Three qubits on a triangle with XY exchange, and one mode with anisotropic coupling

With Pauli matrices X, Y, Z and an untruncated oscillator a, in units of a's quantum,
H = 1.5(Z₁ + Z₂) + 3Z₃ + 0.25(X₁X₂ + Y₁Y₂ + X₁X₃ + Y₁Y₃ + X₂X₃ + Y₂Y₃) + a†a + [(X₁ − X₂ + X₃ − 0.5i(Y₁ − Y₂ + Y₃))a† + h.c.].
Bound the ground energy E from below, by sums of squares and by constraints on the ground state's moments.

Bounds are rounded outwards (lower ones down, upper ones up). Gaps and percentages come from the printed numbers, unless stated otherwise.

H is real and commutes with Z₁Z₂Z₃(−1)^(a†a). A Ritz state with up to 30 quanta gives E ≤ −10.3619980, which is S ≈ 4.36 below the uncoupled level at −6.000. Dropping the square A†A with A = X₁ − X₂ + X₃ − 0.5i(Y₁ − Y₂ + Y₃) + a leaves −3.75 + 0.5(Z₁ + Z₂) + 2Z₃ + 2.25(X₁X₂ + X₂X₃) + 0.75(Y₁Y₂ + Y₂Y₃) − 1.75X₁X₃ − 0.25Y₁Y₃, so E ≥ −11.0344, a gap of 0.15 S.

Any other squares A†A may be dropped too, if what remains acts on the qubits alone. Letting A combine a, a† and qubit operators of the same symmetry gives −10.4425, closing 88% of that gap. Further terms in A, the best pair first, with the runners-up in brackets:
Z₁Z₂Z₃a and Z₁Z₂Z₃a†: −10.3695, 99% closed (in their place, the pair with Y₁Y₂Z₃a would reach about −10.3707 and that with Z₁Y₂Y₃a −10.3707).

Pruned and rounded, such a certificate is H = R + Σ Qᵢⱼvᵢ†vⱼ, with Q positive semidefinite and given by its lower triangle:
v = (X₁, iY₁, X₂, iY₂, X₃, iY₃, X₁Z₂, Z₁X₃, Z₁Z₂X₃, a, a†),
Q = [1.46; −0.63, 0.372; −0.609, −0.071, 1.388; 0.632, −0.406, 0.191, 0.522; 1.143, −0.388, −0.841, 0.277, 1.095; −0.6, 0.223, 0.377, −0.179, −0.546, 0.278; 0.635, −0.508, 0.534, 0.655, 0.174, −0.144, 0.898; 0.205, −0.17, 0.19, 0.197, 0.075, −0.055, 0.281, 0.098; −0.184, 0.147, −0.154, −0.19, −0.05, 0.041, −0.259, −0.081, 0.077; 1.101, −0.38, −0.784, 0.337, 0.979, −0.494, 0.241, 0.077, −0.07, 0.928; −0.101, 0.12, −0.216, −0.163, 0.021, 0.006, −0.241, −0.077, 0.07, 0, 0.072].
Expanding reproduces H's terms with oscillators, here up to adjoints:
X₁a: 1.101 − 0.101 = 1
iY₁a: 0.38 + 0.12 = 0.5
X₂a: −0.784 − 0.216 = −1
iY₂a: −0.337 − 0.163 = −0.5
X₃a: 0.979 + 0.021 = 1
iY₃a: 0.494 + 0.006 = 0.5
a†a: 0.928 + 0.072 = 1
X₁Z₂a: 0.241 − 0.241 = 0
Z₁X₃a: 0.077 − 0.077 = 0
Z₁Z₂X₃a: −0.07 + 0.07 = 0
What remains is R = −6.26 + 0.09Z₁ + 0.774Z₂ + 1.908Z₃ + 0.158X₁X₂ + 1.062Y₁Y₂ − 0.916Z₁Z₂ − 1.696X₁X₃ − 0.196Y₁Y₃ − 0.11Z₁Z₃ + 1.932X₂X₃ + 0.608Y₂Y₃ − 0.642X₁Z₂X₃ + 0.082Z₁Z₂Z₃, whose lowest eigenvalue gives E ≥ −10.568. This short version closes 69% of the first gap.

Allowing every A that is linear in the oscillator is the same as minimizing ⟨H⟩ over moments of degree 2 with all ⟨A†A⟩ ≥ 0, and gives −10.3637. An eigenstate also has ⟨[H, O]⟩ = 0, which that optimum violates. Of the most violated cases, these four gain most, with shares from unrounded bounds:
[H, Z₂X₃a] = −Z₂ − 0.5(X₂X₃ + Z₂Z₃) + iY₂X₃ − X₁Z₂X₃ + 0.5iY₁Z₂X₃ − 0.5iY₂a − Z₂X₃a + 6iZ₂Y₃a − 0.5i(X₁Y₂X₃a − Y₁X₂X₃a + Y₁Z₂Z₃a) + X₂X₃a² − X₂X₃a†a + Z₂Z₃a² − Z₂Z₃a†a + 2i(Y₂X₃a² + Y₂X₃a†a) has the mean 0.17. Imposed alone, it closes 54% of what is left.
[H, Z₁X₃a] = −Z₁ + 0.5(X₁X₃ − Z₁Z₃) − iY₁X₃ + Z₁X₂X₃ − 0.5iZ₁Y₂X₃ − 0.5iY₁a − Z₁X₃a + 6iZ₁Y₃a + 0.5i(X₁Y₂X₃a − Y₁X₂X₃a − Z₁Y₂Z₃a) − X₁X₃a² + X₁X₃a†a + Z₁Z₃a² − Z₁Z₃a†a − 2i(Y₁X₃a² + Y₁X₃a†a) has the mean 0.13. Imposed alone, it closes 46% of what is left.
[H, Y₁X₂Y₃a] = 0.5i(Y₁X₂ + X₂Y₃) + Y₁Y₃ + i(Y₁X₂Z₃ + Z₁X₂Y₃) + 0.5Y₁Z₂Y₃ − 0.5i(Y₁Z₂a − Y₁Z₃a − Z₁Y₃a + Z₂Y₃a) − 3i(X₁X₂Y₃a − Y₁Y₂Y₃a) − 6iY₁X₂X₃a − Y₁X₂Y₃a + 2i(Y₁X₂Z₃a² + Y₁X₂Z₃a†a + Z₁X₂Y₃a² + Z₁X₂Y₃a†a) − Y₁Z₂Y₃a² + Y₁Z₂Y₃a†a has the mean 0.17. Imposed alone, it closes 40% of what is left.
[H, Z₁X₂Z₃a] = Z₁Z₃ + 0.5(X₁X₂Z₃ + Z₁X₂X₃ + Z₁Z₂Z₃) − i(Y₁X₂Z₃ + Z₁X₂Y₃) − 0.5i(Y₁Z₃a + Z₁Y₃a) − Z₁X₂Z₃a + 3iZ₁Y₂Z₃a − X₁X₂Z₃a² + X₁X₂Z₃a†a − Z₁X₂X₃a² + Z₁X₂X₃a†a − Z₁Z₂Z₃a² + Z₁Z₂Z₃a†a − 2i(Y₁X₂Z₃a² + Y₁X₂Z₃a†a + Z₁X₂Y₃a² + Z₁X₂Y₃a†a) has the mean −0.14. Imposed alone, it closes 38% of what is left.
A ground state has ⟨O†[H, O]⟩ ≥ 0 as well, since O cannot lower its energy. One case limits the fourth moment:
O = a²: ⟨2(X₁a†²a − X₂a†²a + X₃a†²a) − i(Y₁a†²a − Y₂a†²a + Y₃a†²a) + 2a†²a²⟩ ≤ 0.

In the table O runs over the products whose commutator fits the degree, and ⟨Oᵢ†[H, Oⱼ]⟩ is a positive matrix. A row keeps the bound from a subset of its constraints if that came out higher.
constraints | moments | lower bound | gap/S | time
degree 2: squares | 103 | −10.3637 | 3.9e-4 | 30 ms
and [H, O] | 103 | −10.362012 | 3.2e-6 | 30 ms
and O†[H, O] | 103 | −10.362009 | 2.5e-6 | 0.2 s
degree 4: squares alone | 251 | −10.3637 | 3.9e-4 | 0.2 s
and O†[H, O] for O = a² | 251 | −10.362047 | 1.1e-5 | 0.2 s
and [H, O] | 251 | −10.3619996 | 3.7e-7 | 0.3 s
and O†[H, O] | 251 | −10.3619996* | 3.7e-7 | 4 s
*Proved, but the solver was too inaccurate to tell whether these constraints give more.
Squares of degree 4 alone gain nothing, as their quartic terms cannot cancel. The solver's residuals are bounded with the ground state's ‖aᵏψ‖ ≤ 4.5ᵏ, which follows from taking those powers for O. Maximizing ⟨H⟩ under the last row's constraints gives E ≤ −10.325 with no trial state.

With ⟨H⟩ held below the Ritz bound, the sixth row encloses these moments of the equal mixture of ground states:
moment | first row's optimum (uncertified) | proved
⟨Z₁⟩ | −0.252 | [−0.2478, −0.2477]
⟨Z₂⟩ | −0.233 | [−0.2304, −0.2303]
⟨Z₃⟩ | −0.469 | [−0.4676, −0.4675]
⟨X₁X₂⟩ | −0.937 | [−0.9387, −0.9386]
⟨Y₁Y₂⟩ | −0.030 | [−0.0249, −0.0248]
⟨X₁X₃⟩ | 0.854 | [0.8564, 0.8565]
⟨Y₁Y₃⟩ | −0.011 | [−0.0145, −0.0143]
⟨X₂X₃⟩ | −0.855 | [−0.8564, −0.8563]
⟨Y₂Y₃⟩ | −0.024 | [−0.0209, −0.0208]